Ground-state bootstrap of two planar rotors with chiral coupling

The angles φⱼ have period 2π, and nⱼ = −i ∂/∂φⱼ has no cut-off. H = n₁² + 0.5n₂² + V, with
  V = 6 sin(φ₁ − φ₂) + 2 cos 3φ₁ − 6 cos 3φ₂.
Bound the ground energy E₀ on both sides.

Bounds are rounded outwards (lower ones down, upper ones up). Gaps and growth factors come from the printed numbers.

For an angle θ, write i[H, θ] = 2κm with [θ, m] = i, and V′ = i[m, V]. The stationarity of m sin tθ is the recursion 2κt⟨m cos tθ m⟩ = ⟨V′ sin tθ⟩ − ½κt³⟨cos tθ⟩. For instance, at t = 1:
  θ = 3φ₁: κ = 9, m = (1/3)n₁, V′ = 2 cos(φ₁ − φ₂) − 2 sin 3φ₁
    ⟨m cos θ m⟩ = (−2 − 9⟨cos 3φ₁⟩ + 2⟨sin(2φ₁ + φ₂)⟩ + 2⟨sin(4φ₁ − φ₂)⟩ + 2⟨cos 6φ₁⟩)/36
  θ = φ₁ − φ₂: κ = 1.5, m = (2n₁ − n₂)/3, V′ = 6 cos(φ₁ − φ₂) − 4 sin 3φ₁ − 6 sin 3φ₂
    ⟨m cos θ m⟩ = (−3⟨cos(φ₁ − φ₂)⟩ − 8⟨cos(2φ₁ + φ₂)⟩ + 12⟨cos(φ₁ + 2φ₂)⟩ + 12⟨sin(2φ₁ − 2φ₂)⟩ + 8⟨cos(4φ₁ − φ₂)⟩ − 12⟨cos(φ₁ − 4φ₂)⟩)/12
  θ = 3φ₂: κ = 4.5, m = (1/3)n₂, V′ = −2 cos(φ₁ − φ₂) + 6 sin 3φ₂
    ⟨m cos θ m⟩ = (12 − 4⟨sin(φ₁ + 2φ₂)⟩ − 9⟨cos 3φ₂⟩ + 4⟨sin(φ₁ − 4φ₂)⟩ − 12⟨cos 6φ₂⟩)/36

For a real periodic F, H is the local energy ε = (H exp F)/exp F plus a positive form in the operators ∂ⱼ − ∂ⱼF. Take
  F = −0.9 sin(φ₁ − φ₂) − 0.2 cos 3φ₁ + 0.6 cos 3φ₂
  ∂₁F = −0.9 cos(φ₁ − φ₂) + 0.6 sin 3φ₁
  ∂₂F = 0.9 cos(φ₁ − φ₂) − 1.8 sin 3φ₂
  ε = −1.5975 + 4.65 sin(φ₁ − φ₂) + 0.2 cos 3φ₁ + 0.54 sin(2φ₁ + φ₂) + 0.81 sin(φ₁ + 2φ₂) − 3.3 cos 3φ₂ − 0.6075 cos(2φ₁ − 2φ₂) + 0.54 sin(4φ₁ − φ₂) − 0.81 sin(φ₁ − 4φ₂) + 0.18 cos 6φ₁ + 0.81 cos 6φ₂
A sum of squares proves ε ≥ −8.7, so E₀ ≥ −8.7. With more harmonics,
  F = −1.04 sin(φ₁ − φ₂) − 0.16 cos 3φ₁ − 0.07 sin(φ₁ + 2φ₂) + 0.82 cos 3φ₂ + 0.06 sin(φ₁ − 4φ₂) − 0.03 cos 6φ₂
  ε = −2.47095 + 4.317 sin(φ₁ − φ₂) + 0.56 cos 3φ₁ + 0.4992 sin(2φ₁ + φ₂) + 1.0908 sin(φ₁ + 2φ₂) − 1.9014 cos 3φ₂ − 0.8238 cos(2φ₁ − 2φ₂) + 0.0336 sin(2φ₁ − 2φ₂) + 0.4992 sin(4φ₁ − φ₂) − 0.7518 sin(φ₁ − 4φ₂) + 0.1152 cos 6φ₁ + 0.0336 sin(4φ₁ + 2φ₂) − 0.00735 cos(2φ₁ + 4φ₂) − 0.0288 sin(2φ₁ + 4φ₂) − 0.2658 sin(φ₁ + 5φ₂) + 0.9603 cos 6φ₂ + 0.1872 cos(2φ₁ − 5φ₂) − 0.0288 sin(4φ₁ − 4φ₂) + 0.3888 sin(φ₁ − 7φ₂) + 0.0126 sin(φ₁ + 8φ₂) − 0.2214 cos 9φ₂ − 0.0162 cos(2φ₁ − 8φ₂) − 0.0216 sin(φ₁ − 10φ₂) + 0.0081 cos 12φ₂
Now ε ≥ −7.98, so E₀ ≥ −7.98.

At level L, an operator O combines products of up to L of V's exponentials, and of up to L − 1 with one nⱼ. Every state has ⟨O†O⟩ ≥ 0, and the ground state is stationary and has ⟨O†[H, O]⟩ ≥ 0 too. The least and greatest ⟨H⟩ that they allow bound E₀, by exactly checked semidefinite duals. The gap is from the lower bound to the best trial energy, relative to the zero-point energy, E₀ − min V ≈ 6.28.

L | operators | lower, from ⟨O†O⟩ alone | lower | upper | gap | seconds
1 | 9 | −8.44 | −8.17 | none | 0.16 | 0.05
2 | 39 | −7.198 | −7.168 | −4.94 | 0.0019 | 2

Trial states give E₀ ≤ −7.095 (a product state) and E₀ ≤ −7.156 (all |nⱼ| ≤ 15). With constraints left out at level 2:

restriction | lower | distance from the best trial energy grows by
no exponential multiplies an nⱼ | −7.254 | ×8.2
only multiples of one term's angle | −7.186 | ×2.5
⟨O†[H, O]⟩ ≥ 0 only at level 1, stationarity kept | −7.191 | ×2.9
no new operator uses φ₁ − φ₂ | −7.27 | ×9.5
no new operator uses 3φ₂ | −7.31 | ×13

The constraints bound other means too. The last two columns are uncertified.

mean of | certified at level 2, with ⟨H⟩ ≤ the trial energy | an optimum of ⟨O†O⟩ ≥ 0 at level 1 | product state
sin(φ₁ − φ₂) | [−0.8368, −0.8319] | −0.86 | −0.82
cos 3φ₁ | [−0.300, −0.289] | −0.53 | −0.31
cos 3φ₂ | [0.687, 0.704] | 0.71 | 0.71
n₁² | [1.017, 1.056] | 0.89 | 1.07
n₁n₂ | [−0.278, −0.233] | −0.23 | 0 within 10⁻⁴
cos(φ₁ − φ₂) | [0.189, 0.201] | 0 within 10⁻⁴ | 0.21
n₂² | [3.07, 3.26] | 2.40 | 3.25

The harmonic approximation min V + ½Σω, with min V ≈ −13.436 and ω ≈ 6.43, 7.92, gives −6.261, which is provably too high.